A wire network of four cells at flux 1/12 per square

· 1 · · ·
2 1 · · ·
1 1 1 3 3
1 1 1 3 3
· 4 · · ·

Equal digits mark the unit squares of one cell, and thin wires follow the cells' outlines. With f = 1/12 flux quanta per square, bound the lowest eigenvalue λ of (−i d/ds − a)², where a is the vector potential along a wire and junctions are Kirchhoff. In a superconductor, λ sets the Little–Parks shift of Tc.

Bounds are rounded outwards (lower ones down, upper ones up). Percentages come from the printed bounds.

From the picture's lower left corner, the junctions are at A(1, 4), B(0, 3), C(3, 3), D(1, 1), E(2, 1), F(3, 1). A ring of length P whose flux is δ from an integer costs at least (2πδ/P)². Share out each wire's kinetic energy among rings:

cells enclosed | wires | P | flux | level | share | share×level ≥
1 | AB AC BD CF DE EF | 14 | 2/3 | π²/441 | 1/4 | 0.0055
2 | AB AB′ | 4 | 1/12 | π²/576 | 1/2 | 0.0085
3 | CF CF′ | 8 | 1/3 | π²/144 | 1/4 | 0.0171
4 | DE DE′ | 4 | 1/12 | π²/576 | 1/2 | 0.0085
1, 2 | AB′ AC BD CF DE EF | 14 | 3/4 | π²/784 | 1/4 | 0.0031
1, 4 | AB AC BD CF DE′ EF | 16 | 3/4 | π²/1024 | 1/4 | 0.0024
1, 2, 3, 4 | AB′ AC BD CF′ DE′ EF | 20 | 7/6 | π²/3600 | 1/4 | 0.0006

No wire's shares may exceed 1 in all, and each wire collects share×level from every ring through it. The phase θ is for later.

wire | cells beside it | ℓ | θ = 2πf∫x dy | share used | cost per probability
AB | 1, 2 | 2 | −π/6 | 1 | 0.0055 + 0.0085 + 0.0024 = 0.0164
AB′ | 2 | 2 | 0 | 1 | 0.0085 + 0.0031 + 0.0006 = 0.0122
AC | 1 | 5 | −π/2 | 1 | 0.0055 + 0.0031 + 0.0024 + 0.0006 = 0.0116
BD | 1 | 3 | 0 | 1 | 0.0055 + 0.0031 + 0.0024 + 0.0006 = 0.0116
CF | 1, 3 | 2 | −π | 1 | 0.0055 + 0.0171 + 0.0031 + 0.0024 = 0.0281
CF′ | 3 | 6 | −5π/3 | 1/2 | 0.0171 + 0.0006 = 0.0177
DE | 1, 4 | 1 | 0 | 1 | 0.0055 + 0.0085 + 0.0031 = 0.0171
DE′ | 4 | 3 | π/6 | 1 | 0.0085 + 0.0024 + 0.0006 = 0.0115
EF | 1 | 1 | 0 | 1 | 0.0055 + 0.0031 + 0.0024 + 0.0006 = 0.0116

The cheapest wire bounds the whole, so λ ≥ 0.0115, set by DE′. From above, London's trial state has constant modulus. If its phase winds (1, 0, 0, 0) times around the cells, its loop currents 2πj obey Kirchhoff's equations, with lengths as resistances and winding − flux as the source:

14j₁ − 2j₂ − 2j₃ − j₄ = 1 − 2/3
−2j₁ + 4j₂ = −1/12
−2j₁ + 8j₃ = −1/3
−j₁ + 4j₄ = −1/12

Thus j ≈ (0.01531, −0.01318, −0.03784, −0.01701), and Σj×(right side) ≈ 0.02023. Times 4π², over the total length 25, this gives λ ≤ 0.03195. The windings (0, 0, 0, 0) give the next-lowest value, 0.1126.

Solving on each wire gives an exact count. The levels below k² number Σ⌊kℓ/π⌋ plus the negative pivots of the Hermitian matrix with diagonal Σ cot kℓ and off-diagonals −Σexp(iθ)/sin kℓ.

Here every kℓ is below π, so only the pivots count.

k | pivots, A to F | count
0.1669 | 6.67, 2.39, 3.56, 7.47, 5.36, 0.0054 | 0
0.167 | 6.67, 2.38, 3.56, 7.46, 5.35, −0.0023 | 1

The count gives 0.027855 ≤ λ ≤ 0.027889. The rings reach 41% of that upper bound, and London's exceeds it by 15%.

The three methods at this and other fields:

flux f | rings' bound, best shares | λ | London's bound | windings
1/16 | 0.0163 | 0.0332 to 0.0333 | 0.0351 | (1, 0, 0, 0)
1/12 | 0.0120 | 0.027855 to 0.027889 | 0.0320 | (1, 0, 0, 0)
1/8 | 0.0212 | 0.0395 to 0.0396 | 0.0619 | (1, 0, 1, 0)
3/16 | 0.0311 | 0.0579 to 0.0580 | 0.0631 | (2, 0, 1, 0)
1/4 | 0.0137 | 0.0347 to 0.0348 | 0.0539 | (2, 0, 1, 0)
3/8 | 0.0295 | 0.111 to 0.112 | 0.164 | (3, 0, 2, 0)
1/2 | 0.0188 | 0.0499 to 0.0500 | 0.200 | (4, 0, 2, 1)